Bounds on the magnetization curve of the spin-1 Heisenberg antiferromagnet on a bond-depleted simple cubic lattice, J = (2/3, 1/2, 1/3, 1)

Spins 1 sit on an infinite simple cubic lattice with 1/3 of its bonds removed. Its 3D cell has three sites (A1, A2, B), and A1(1,0,0) is A1 shifted by (1,0,0) cells. Each cell's six bonds form four symmetry classes:
class 1, J₁ = 2/3: A1–A1(1,0,0), A2–A2(1,0,0) (making chains)
class 2, J₂ = 1/2: A1–B(0,0,−1), A2–B (making three-site paths)
class 3, J₃ = 1/3: A1–A2(0,−1,0) (making dimers)
class 4, J₄ = 1: A1–A2 (making dimers)
H = Σ J Sᵢ·Sⱼ − h Σ Sᶻᵢ counts each bond once, with ħ = 1. Bound the ground-state energy per site e at every h ≥ 0, and the field h* at which all spins become polarized.

Decimal bounds and ranges are rounded outwards (lower ends down, upper ends up). Gaps and the trial energy's size come from the rounded bounds.

Let c₁, c₂, c₃, c₄ be the mean of ⟨S·S⟩ over each class, and m that of ⟨Sᶻ⟩, which by site letter is m = (2/3)m(A) + (1/3)m(B). Then e = (4/9)c₁ + (1/3)c₂ + (1/9)c₃ + (1/3)c₄ − hm. A piece with total spin T has Tᶻ ≤ T, so any rising line under its levels, plotted against T, is an operator inequality in Tᶻ. Averaged over the piece's symmetry copies, it holds for these means in any state. S₁, S₂, … are a piece's spins as listed, and a sum of spins shares its letter with its quantum number.

The bond A1–A1(1,0,0) has levels −2, −1, 1 at T = 0, 1, 2, so c₁ ≥ max[−2, 2m(A) − 2, 4m(A) − 3].
The bond A1–B(0,0,−1) likewise gives c₂ ≥ max[−2, m(A) + m(B) − 2, 2m(A) + 2m(B) − 3].
The bond A1–A2(0,−1,0) likewise gives c₃ ≥ max[−2, 2m(A) − 2, 4m(A) − 3].
The bond A1–A2 likewise gives c₄ ≥ max[−2, 2m(A) − 2, 4m(A) − 3].
(a) On the square {A1, A2(1,0,0), A2, A1(1,0,0)} (opposite corners first), K = S₁+S₂, L = S₃+S₄ and T = K+L give K·L = (1/2)T(T+1) − (1/2)L(L+1) − (1/2)K(K+1). Its lowest level for each T is −6, −5, −3, 0, 4 at T = 0, 1, 2, 3, 4, and Tᶻ averages to 4m(A). So
  2c₁ + 2c₄ ≥ max[−6, 4m(A) − 6, 8m(A) − 7, 12m(A) − 9, 16m(A) − 12].
(b) On the four-arm star {A1, A2, A1(1,0,0), A1(−1,0,0), A2(0,−1,0)}, K = S₂+S₃+S₄+S₅ and T = S₁+K give S₁·K = (1/2)T(T+1) − (1/2)K(K+1) − 1. Its lowest level for each T is −2, −3, −4, −5, −1, 4 at T = 0, 1, 2, 3, 4, 5, and Tᶻ averages to 5m(A). So
  2c₁ + c₃ + c₄ ≥ max[−5, 20m(A) − 17, 25m(A) − 21].
(c) The four-arm star {A1, A2, A1(1,0,0), A1(−1,0,0), B(0,0,−1)} has the levels of (b), and Tᶻ averages to 4m(A) + m(B). So
  2c₁ + c₂ + c₄ ≥ max[−5, 16m(A) + 4m(B) − 17, 20m(A) + 5m(B) − 21].
(d) On the three-arm star {A1, A2, A2(0,−1,0), B(0,0,−1)}, K = S₂+S₃+S₄ and T = S₁+K give S₁·K = (1/2)T(T+1) − (1/2)K(K+1) − 1. Its lowest level for each T is −2, −3, −4, −1, 3 at T = 0, 1, 2, 3, 4, and Tᶻ averages to 3m(A) + m(B). So
  c₂ + c₃ + c₄ ≥ max[−4, 9m(A) + 3m(B) − 10, 12m(A) + 4m(B) − 13].

Minimizing e under these, with c₁ ≤ 1, c₂ ≤ 1, c₃ ≤ 1, c₄ ≤ 1, |m(A)| ≤ 1 and |m(B)| ≤ 1, gives a broken line:
h | optimal c₁, c₂, c₃, c₄ | optimal m(A), m(B) | e ≥
0 to 4/3 | −1, −1, −1, −2 | 0, 1 | −14/9 − (1/3)h
4/3 to 2 | −1, −1, −3/2, −3/2 | 1/4, 3/4 | −13/9 − (5/12)h
2 to 7/3 | −1, −1/2, −3/2, −3/2 | 1/4, 1 | −23/18 − (1/2)h
7/3 to 11/3 | −11/8, −3/8, −11/8, −7/8 | 5/16, 1 | −85/72 − (13/24)h
11/3 to 16/3 | −1, 0, −1, −1/2 | 1/2, 1 | −13/18 − (2/3)h
16/3 to 19/3 | 0, 1/2, 0, 0 | 3/4, 1 | 1/6 − (5/6)h
above 19/3 | 1, 1, 1, 1 | 1, 1 | 11/9 − h
As e is concave in h, and its slope is at least −1, only the corners need proof, each by a positive combination of the inequalities. For example:
  h = 0: e = (2/9)(2c₁ + c₂ + c₄) + (1/9)(c₂ + c₃ + c₄) ≥ −10/9 − 4/9 = −14/9
  h = 7/3: e = (1/9)(−m(B)) + (1/3)(c₂ − 2m(A) − 2m(B)) + (2/9)(c₁ + c₄ − 4m(A)) + (1/9)(2c₁ + c₃ + c₄) ≥ −1/9 − 1 − 7/9 − 5/9 = −22/9
  h = 19/3: e = (13/9)(−m(B)) + (4/9)(c₁ − 4m(A)) + (1/3)(c₂ − 2m(A) − 2m(B)) + (1/9)(c₃ − 4m(A)) + (1/3)(c₄ − 4m(A)) ≥ −13/9 − 4/3 − 1 − 1/3 − 1 = −46/9

Trial states give upper bounds. In the cone state the spins have azimuth 0° at A1, 180° at A2, 0° at B, advancing by 180°, 0° and 180° per cell along the axes, and one polar angle θ. So e ≤ −(11/9) sin²θ + (11/9) cos²θ − h cos θ, which is least at cos θ = (9/44)h, up to 1.
State 1 has all spins up: c₁ = 1, c₂ = 1, c₃ = 1, c₄ = 1 and m = 1, so e ≤ 11/9 − h.

The pieces are added one at a time below. Gaps are relative to 1.222, the size of the trial energy at h = 0. The last column is what the inequalities allow once e is at most the trial energy, before that is rounded.
h | e ≥ from bonds | with (a) | with (b) | with (c) | with (d) | e ≤ | gap | m over its saturated value
0 | −2.445 | −2.112 | −1.889 | −1.778 | −1.556 | −1.222 (cone) | 27% | ≤ 0.53
1 | −2.445 | −2.112 | −1.889 | −1.889 | −1.889 | −1.324 (cone) | 46% | ≤ 0.69
2 | −2.778 | −2.445 | −2.278 | −2.278 | −2.278 | −1.631 (cone) | 53% | 0.03 to 0.80
3 | −3.112 | −2.834 | −2.806 | −2.806 | −2.806 | −2.142 (cone) | 54% | 0.19 to 0.90
4 | −3.556 | −3.389 | −3.389 | −3.389 | −3.389 | −2.858 (cone) | 43% | 0.32 to 0.97
5 | −4.223 | −4.056 | −4.056 | −4.056 | −4.056 | −3.777 (state 1) | 23% | 0.50 to 1.00
6 | −4.889 | −4.834 | −4.834 | −4.834 | −4.834 | −4.777 (state 1) | 4.7% | 0.75 to 1.00

Above h = 19/3 the lower bound equals the polarized state's energy, so h* ≤ 19/3. The cone is lower than that state up to h = 44/9. Small tilts εu, with u = 5, −5, 1 on A1, A2, B and reversed with each step along the first or third axis, do better. As Σ(uᵢ − uⱼ)² is 200, 72, 100 and 100 by class, they change a cell's energy by ε²/2 times hΣSᵢuᵢ² − ΣJSᵢSⱼ(uᵢ − uⱼ)² = 51h − 908/3, which is negative for h < 908/153. So 5.934 ≤ h* ≤ 6.334.